Kerr modes with frequency doubling on an infinite decorated chain of three sites per cell

The a are boson annihilation operators, with no limit on the numbers n = a†a. H is the sum of h over all shifts of the site numbers by multiples of 3. Enclose the ground-state energy per cell, e₀, for
  (a) h = a₁†a₁ + a₂†a₂ − 8a₃†a₃ + 2a₁†²a₁² + a₂†²a₂² + a₃†²a₃² − (4a₁ + 4a₂ + 4a₃ + 3a₂†²a₁ + 3a₃†²a₁ + 3a₄†²a₁ + a₄†²a₃ + h.c.)
  (b) h = −4a₁†a₁ − 4a₃†a₃ + a₁†²a₁² + 2a₂†²a₂² + 2a₃†²a₃² − (2a₁ + 6a₂ + 6a₃ + 2a₂†²a₁ + 4a₃†²a₁ + a₄†²a₁ + 2a₄†²a₃ + h.c.)
  (c) h = −4a₁†a₁ − 4a₂†a₂ + 2a₃†a₃ + a₁†²a₁² + 2a₂†²a₂² + a₃†²a₃² − (3a₁ + 3a₂ + 6a₃ + 3a₂†²a₁ + 2a₃†²a₁ + a₄†²a₁ + a₄†²a₃ + h.c.)
  (d) h = 6a₁†a₁ − 4a₂†a₂ − 4a₃†a₃ + a₁†²a₁² + a₂†²a₂² + 2a₃†²a₃² − (8a₁ + 12a₂ + 8a₃ + 4a₂†²a₁ + a₃†²a₁ + a₄†²a₁ + a₄†²a₃ + h.c.)

Bounds are rounded outwards (lower ones down, upper ones up). Percentages come from the rounded numbers as printed.

(a) With |A|² = A†A, put each term that changes the n's into a square:
  |3a₁ − a₂²|² = 9a₁†a₁ + a₂†²a₂² − (3a₂†²a₁ + h.c.)
  (3/4)|4a₁ − a₃²|² = 12a₁†a₁ + (3/4)a₃†²a₃² − (3a₃†²a₁ + h.c.)
  (3/4)|4a₁ − a₄²|² = 12a₁†a₁ + (3/4)a₄†²a₄² − (3a₄†²a₁ + h.c.)
  (1/3)|3a₃ − a₄²|² = 3a₃†a₃ + (1/3)a₄†²a₄² − (a₄†²a₃ + h.c.)
  |−4 + a₁|² = 16 + a₁†a₁ − (4a₁ + h.c.)
  |−4 + a₂|² = 16 + a₂†a₂ − (4a₂ + h.c.)
  (4/5)|−5 + a₃|² = 20 + (4/5)a₃†a₃ − (4a₃ + h.c.)
Since a†²a² = n(n − 1), what is left, up to shifts, is −52 and a function of each whole number n:
  (11/12)n₁(n₁ − 1) − 33n₁ ≥ −627/2, at n₁ = 18
  nothing on site 2
  (1/4)n₃(n₃ − 1) − (59/5)n₃ ≥ −726/5, at n₃ = 24
The squares are nonnegative, so adding all this gives e₀ ≥ −5107/10 = −510.7.

For an upper bound, take coherent states with α = (4, 3.5, 4.5) in every cell, which replace each a and a† by its α. Then ⟨h⟩ = 16 + 12.25 − 8·20.25 + 2·256 + 150.0625 + 410.0625 − 8·4 − 8·3.5 − 8·4.5 − 6·49 − 6·81 − 6·64 − 2·72 = −465.625.

Hence −510.7 ≤ e₀ ≤ −465.625, a gap of 9.7% of the trial energy's depth below the vacuum (at 0).

(b) Take
  (1/10)|5a₁ − 4a₂²|² = (5/2)a₁†a₁ + (8/5)a₂†²a₂² − (2a₂†²a₁ + h.c.)
  (4/3)|3a₁ − a₃²|² = 12a₁†a₁ + (4/3)a₃†²a₃² − (4a₃†²a₁ + h.c.)
  (1/6)|6a₁ − a₄²|² = 6a₁†a₁ + (1/6)a₄†²a₄² − (a₄†²a₁ + h.c.)
  (1/3)|6a₃ − a₄²|² = 12a₃†a₃ + (1/3)a₄†²a₄² − (2a₄†²a₃ + h.c.)
  (2/5)|−5 + a₁|² = 10 + (2/5)a₁†a₁ − (2a₁ + h.c.)
  3|−2 + a₂|² = 12 + 3a₂†a₂ − (6a₂ + h.c.)
  (3/2)|−4 + a₃|² = 24 + (3/2)a₃†a₃ − (6a₃ + h.c.)
What is left, up to shifts, is −46 and
  (1/2)n₁(n₁ − 1) − (249/10)n₁ ≥ −645/2, at n₁ = 25
  (2/5)n₂(n₂ − 1) − 3n₂ ≥ −36/5, at n₂ = 4
  (2/3)n₃(n₃ − 1) − (35/2)n₃ ≥ −371/3, at n₃ = 14
So e₀ ≥ −499.3667.

For an upper bound, take coherent states with α = (5, 2.5, 4) in every cell. Then ⟨h⟩ = −4·25 − 4·16 + 625 + 2·39.0625 + 2·256 − 4·5 − 12·2.5 − 12·4 − 4·31.25 − 8·80 − 2·125 − 4·100 = −461.875.

Hence −499.3667 ≤ e₀ ≤ −461.875, a gap of 8.1% of the trial energy's depth below the vacuum (at 0).

(c) Take
  (3/2)|2a₁ − a₂²|² = 6a₁†a₁ + (3/2)a₂†²a₂² − (3a₂†²a₁ + h.c.)
  (2/3)|3a₁ − a₃²|² = 6a₁†a₁ + (2/3)a₃†²a₃² − (2a₃†²a₁ + h.c.)
  (1/4)|4a₁ − a₄²|² = 4a₁†a₁ + (1/4)a₄†²a₄² − (a₄†²a₁ + h.c.)
  (1/6)|6a₃ − a₄²|² = 6a₃†a₃ + (1/6)a₄†²a₄² − (a₄†²a₃ + h.c.)
  (3/4)|−4 + a₁|² = 12 + (3/4)a₁†a₁ − (3a₁ + h.c.)
  (3/2)|−2 + a₂|² = 6 + (3/2)a₂†a₂ − (3a₂ + h.c.)
  2|−3 + a₃|² = 18 + 2a₃†a₃ − (6a₃ + h.c.)
What is left, up to shifts, is −36 and
  (7/12)n₁(n₁ − 1) − (83/4)n₁ ≥ −195, at n₁ = 18
  (1/2)n₂(n₂ − 1) − (11/2)n₂ ≥ −18, at n₂ = 6
  (1/3)n₃(n₃ − 1) − 6n₃ ≥ −30, at n₃ = 9
So e₀ ≥ −279.

For an upper bound, take coherent states with α = (4.2, 2.8, 3.2) in every cell. Then ⟨h⟩ = −4·17.64 − 4·7.84 + 2·10.24 + 311.1696 + 2·61.4656 + 104.8576 − 6·4.2 − 6·2.8 − 12·3.2 − 6·32.928 − 4·43.008 − 2·74.088 − 2·56.448 = −253.5536.

Hence −279 ≤ e₀ ≤ −253.5536, a gap of 10% of the trial energy's depth below the vacuum (at 0).

(d) Take
  (2/3)|6a₁ − a₂²|² = 24a₁†a₁ + (2/3)a₂†²a₂² − (4a₂†²a₁ + h.c.)
  (1/12)|4a₁ − 3a₃²|² = (4/3)a₁†a₁ + (3/4)a₃†²a₃² − (a₃†²a₁ + h.c.)
  (1/4)|4a₁ − a₄²|² = 4a₁†a₁ + (1/4)a₄†²a₄² − (a₄†²a₁ + h.c.)
  (1/6)|6a₃ − a₄²|² = 6a₃†a₃ + (1/6)a₄†²a₄² − (a₄†²a₃ + h.c.)
  (8/5)|−5 + a₁|² = 40 + (8/5)a₁†a₁ − (8a₁ + h.c.)
  (6/7)|−7 + 2a₂|² = 42 + (24/7)a₂†a₂ − (12a₂ + h.c.)
  (4/5)|−5 + 2a₃|² = 20 + (16/5)a₃†a₃ − (8a₃ + h.c.)
What is left, up to shifts, is −102 and
  (7/12)n₁(n₁ − 1) − (374/15)n₁ ≥ −8371/30, at n₁ = 22
  (1/3)n₂(n₂ − 1) − (52/7)n₂ ≥ −316/7, at n₂ = 12
  (5/4)n₃(n₃ − 1) − (66/5)n₃ ≥ −417/10, at n₃ = 6
So e₀ ≥ −467.8762.

For an upper bound, take coherent states with α = (4, 4.5, 2.5) in every cell. Then ⟨h⟩ = 6·16 − 4·20.25 − 4·6.25 + 256 + 410.0625 + 2·39.0625 − 16·4 − 24·4.5 − 16·2.5 − 8·81 − 2·25 − 2·64 − 2·40 = −383.8125.

Hence −467.8762 ≤ e₀ ≤ −383.8125, a gap of 22% of the trial energy's depth below the vacuum (at 0).